Bounds on the spin states of a dimer of σ-, π- and δ-bonded ions with 14 electrons

The cluster has eight orbitals and 14 electrons, with model parameters in eV:
- ion A: orbitals σ, π, π′ and δ at ε = 0; U = 1.5, J = 0.3
- ion B: orbitals σ, π, π′ and δ at ε = −1; U = 1.5, J = 0.3
Each atom has Σ εᵢnᵢ + U Σ nᵢ↑nᵢ↓, plus Kanamori's (U − 5J/2)nᵢnⱼ − 2J Sᵢ·Sⱼ + J(c†ᵢ↑c†ᵢ↓cⱼ↓cⱼ↑ + h.c.) for each pair of its orbitals. The hopping −t Σσ (c†ᵢσ cⱼσ + h.c.) has t = 2 for A(σ)–B(σ); t = 1 for A(π)–B(π) and A(π′)–B(π′); t = 0.25 for A(δ)–B(δ).

E(S) is this finite model's lowest energy with total spin S, measured from 28.6 eV, the rounded minimum without hopping. Which spin is lowest, and how much of the Hilbert space does a proof need?

Bounds are rounded outwards (lower ones down, upper ones up). Differences and percentages come from the printed numbers.

Write n(s) for an atom with n electrons and spin s. The atomic multiplets used below are
- A: 6(1) at 12.6; 6(0) at 13.2 and 14.4; 7(1/2) at 18; 8(0) at 24
- B: 6(1) at 6.6; 6(0) at 7.2 and 8.4; 7(1/2) at 11; 8(0) at 16

Sort the states of spin S into classes by the multiplet on each atom. If a state's parts have lengths xₖ, then ⟨H⟩ ≥ Σ fₖxₖ² − 2Σ τₖₗxₖxₗ, where fₖ is class k's atomic energy and τₖₗ, for l < k, is the norm of the hopping between two classes. So this comparison matrix's lowest eigenvalue bounds E(S) from below. H also conserves the parity of the electron count in each of {A(σ), B(σ)}, {A(π), B(π)}, {A(π′), B(π′)} and {A(δ), B(δ)}, so each parity sector can have its own matrix, and E(S) is at least the least of their bounds. Numerically a lowest state lies in (even, even, even, even) for S = 0 and (odd, even, odd, even) for S = 1. There the matrix has five classes for S = 0 and three classes for S = 1.

class | A B | f | τ to earlier rows, S = 0 | τ to earlier rows, S = 1 | x² at the bound, S = 0 | true weight
1 | 6(1) 8(0) | 0 | no such state | – | – | –
2 | 7(1/2) 7(1/2) | 0.4 | – | 2.24 to 1 | 0.564 | 0.563
3 | 6(0) 8(0) | 0.6 | 2.53 to 2 | no such state | 0.234 | 0.262
4 | 6(0) 8(0) | 1.8 | 1.74 to 2 | no such state | 0.065 | 0.044
5 | 8(0) 6(1) | 2 | no such state | 2.24 to 2 | – | –
6 | 8(0) 6(0) | 2.6 | 2.53 to 2 | no such state | 0.103 | 0.109
7 | 8(0) 6(0) | 3.8 | 1.74 to 2 | no such state | 0.034 | 0.022

With their entries unrounded, the matrices' lowest eigenvalues are at least −3.322 and −2.606. Next, keep all states below a cut in f. Alone they give an upper bound. Keeping their coupling to the rest, whose own block is replaced by floors from its comparison matrix, gives a lower bound. For S = 0 the cuts keep 25 and 35 of 36 states. The last row is a verified diagonalization, and the others took 0.1 s in all.

method | E(0) | E(1)
classes by charge alone | ≥ −3.137 | ≥ −2.606
classes by multiplet | ≥ −3.322 | ≥ −2.606
classes by multiplet and parity | ≥ −3.322 | ≥ −2.606
cut at 1 eV | [−3.032, −2.027] | [−2.464, −2.044]
cut at 3 eV | [−3.032, −2.889] | [−2.464, −2.463]
all states | [−3.0319, −3.0318] | [−2.4638, −2.4637]

For S = 0 the multiplet bound in the sector shown misses the last row's upper end by 0.2902 eV, or 9.6% of |E(0)|, which measures the gain from hopping. Making the true state's couplings between classes all negative changes nothing, so the slack comes from its parts not attaining the norms and floors. Finer classes needn't help: for S = 0, splitting the charge classes by multiplet lowers the bound. The ground state is a singlet, and the triplet is 568.0 to 568.2 meV higher. Given its upper bound, the rows down to classes by charge alone already exclude the other spin shown.

With every hopping scaled, the bound by multiplet and parity and a numerical eigenvector give these brackets.

factor | E(0) | E(1) | width/|E(0)|
0.25 | [−0.311, −0.264] | [−0.440, −0.424] | 18%
0.5 | [−1.265, −1.142] | [−1.119, −1.064] | 11%
1.5 | [−5.441, −4.981] | [−4.145, −3.917] | 9.2%
2 | [−7.582, −6.953] | [−5.704, −5.391] | 9.0%